Three lower bounds compared for a quadratic-plus-sextic potential in four dimensions

(a) A particle in four dimensions has H = −∇² + V with V = r⁶/4 − r²/4 (ħ²/2m = 1). E₀ is its lowest energy. Bound E₀ by a solvable potential, by a factorization and by Temple's inequality.
(b) As in (a), with V = r⁶/2 − r²/4.

Bounds are rounded outwards (lower ones down, upper ones up), and energy variances are rounded up. Gaps, percentages and ratios of misses come from the rounded numbers as printed.

(a) The ground state has no node, so work among radial states. Here ∇²ψ = ψ″ + 3ψ′/r, with weight r³.

The harmonic potential V₀ = 16r²/9 has levels eₙ = (4/3)(4n + 4). Since
  V − V₀ + 9/4 = r⁶/4 − 73r²/36 + 9/4 = (r² − 5/3)²(r²/4 + 29/36) + (1/36)(r² − 2/3)² ≥ 0
min–max gives E₀ ≥ 16/3 − 9/4 = 37/12.

For real W(r), integrating ‖ψ′ + Wψ‖² by parts gives H = A†A + U, with A = d/dr + W and U = V + div W − W², where div W = W′ + 3W/r (it is enough to treat ψ that vanish near r = 0). As A†A ≥ 0, E₀ ≥ inf U, and a number lies under U if the difference can be written with no negative term. With W = br³ + ar, U = (1/4 − b²)r⁶ − 2abr⁴ + (−a² + 6b − 1/4)r² + 4a, and inf U is largest near a = 0.996 and b = 0.303. For W = 3r³/10 + r,
  div W = 9r²/5 + 4 and W² = 9r⁶/100 + 3r⁴/5 + r²
  U = 4r⁶/25 − 3r⁴/5 + 11r²/20 + 4
  U − 397/100 = 4r⁶/25 − 3r⁴/5 + 11r²/20 + 3/100 = (r² − 19/10)²(4r²/25 + 1/125) + 7r²/2500 + 7/6250 ≥ 0
so E₀ ≥ 397/100 = 3.97.

Let E₁ be the next level in this sector. The harmonic potential V₀ = 4r² has levels eₙ = 2(4n + 4). Since
  V − V₀ + 27/4 = r⁶/4 − 17r²/4 + 27/4 = (r² − 7/3)²(r²/4 + 5/12) + (3/4)(r² − 22/9)² ≥ 0
min–max gives E₁ ≥ 16 − 27/4 = 37/4. If E₁ ≥ ρ, then (H − E₀)(H − ρ) ≥ 0, so a state of mean energy η < ρ and variance σ² gives Temple's bounds η − σ²/(ρ − η) ≤ E₀ ≤ η.

For ψ = φ = e^(−r²), (H − 8)ψ = (r⁶/4 − 17r²/4)φ. Averaging over the normalized φ², ⟨rⁿ⁺²⟩/⟨rⁿ⟩ = (n + 4)/4, so ⟨r²⟩ = 1, ⟨r⁴⟩ = 3/2, ⟨r⁶⟩ = 3, ⟨r⁸⟩ = 15/2 and ⟨r¹²⟩ = 315/4. Then
  (ψ, (H − 8)ψ) = ⟨r⁶/4 − 17r²/4⟩ = 3/4 − 17/4 = −7/2
  ‖(H − 8)ψ‖² = ⟨r¹²/16 − 17r⁸/8 + 289r⁴/16⟩ = 315/64 − 255/16 + 867/32 = 1029/64
so η = 8 − 7/2 = 9/2 and σ² = 1029/64 − (7/2)² = 245/64. Thus E₀ ≥ 9/2 − (245/64)/(37/4 − 9/2) = 1123/304 > 3.69.

So 3.97 ≤ E₀ ≤ 4.50, a gap of 13% of the zero-point energy (4.24). Numerically (uncertified) E₀ ≈ 4.140. On the same scale the lower bounds 3.08, 3.97 and 3.69 miss it by 25%, 4.0% and 11%, and the upper by 8.5%. Here the factorization comes 0.45/0.17 ≈ 2.6 times closer than Temple's inequality.

(b) The harmonic potential V₀ = 9r²/4 has levels eₙ = (3/2)(4n + 4). Since
  V − V₀ + 13/6 = r⁶/2 − 5r²/2 + 13/6 = (r² − 4/3)²(r²/2 + 23/24) + (3/8)(r² − 10/9)² ≥ 0
min–max gives E₀ ≥ 6 − 13/6 = 23/6.

With W = br³ + ar, U = (1/2 − b²)r⁶ − 2abr⁴ + (−a² + 6b − 1/4)r² + 4a, and inf U is largest near a = 1.21 and b = 0.423. For W = 2r³/5 + 49r/40,
  div W = 12r²/5 + 49/10 and W² = 4r⁶/25 + 49r⁴/50 + 2401r²/1600
  U = 17r⁶/50 − 49r⁴/50 + 1039r²/1600 + 49/10
  U − 77/16 = 17r⁶/50 − 49r⁴/50 + 1039r²/1600 + 7/80 = (r² − 3/2)²(17r²/50 + 7/180) + r⁴/900 + r²/960 ≥ 0
so E₀ ≥ 77/16 > 4.812.

The harmonic potential V₀ = 4r² has levels eₙ = 2(4n + 4). Since
  V − V₀ + 29/6 = r⁶/2 − 17r²/4 + 29/6 = (r² − 3/2)²(r²/2 + 3/16) + (21/16)(r² − 11/6)² ≥ 0
min–max gives E₁ ≥ 16 − 29/6 = 67/6.

For ψ = (1 + r²)φ with φ = e^(−3r²/2), (H − 5)ψ = (r⁸/2 + r⁶/2 − 37r⁴/4 + 39r²/4 − 1)φ. Averaging over the normalized φ², ⟨rⁿ⁺²⟩/⟨rⁿ⟩ = (n + 4)/6, so ⟨r²⟩ = 2/3, ⟨r⁴⟩ = 2/3, ⟨r⁶⟩ = 8/9, ⟨r⁸⟩ = 40/27, ⟨r¹⁰⟩ = 80/27, ⟨r¹²⟩ = 560/81, ⟨r¹⁴⟩ = 4480/243 and ⟨r¹⁶⟩ = 4480/81. Then
  ‖ψ‖² = ⟨r⁴ + 2r² + 1⟩ = 2/3 + 4/3 + 1 = 3
  (ψ, (H − 5)ψ) = ⟨r¹⁰/2 + r⁸ − 35r⁶/4 + r⁴/2 + 35r²/4 − 1⟩ = 40/27 + 40/27 − 70/9 + 1/3 + 35/6 − 1 = 19/54
  ‖(H − 5)ψ‖² = ⟨r¹⁶/4 + r¹⁴/2 − 9r¹² + r¹⁰/2 + 1509r⁸/16 − 1451r⁶/8 + 1817r⁴/16 − 39r²/2 + 1⟩ = 1120/81 + 2240/243 − 560/9 + 40/27 + 2515/18 − 1451/9 + 1817/24 − 13 + 1 = 8773/1944
so η = 5 + (19/54)/3 = 829/162 and σ² = (8773/1944)/3 − (19/162)² < 1.5. Thus E₀ ≥ 829/162 − 1.5/(67/6 − 829/162) > 4.869.

So 4.869 ≤ E₀ ≤ 5.118, a gap of 4.9% of the zero-point energy (5.10). Numerically (uncertified) E₀ ≈ 5.0337. On the same scale the lower bounds 3.833, 4.812 and 4.869 miss it by 24%, 4.3% and 3.2%, and the upper by 1.7%. Here Temple's inequality comes 0.2217/0.1647 ≈ 1.3 times closer than the factorization.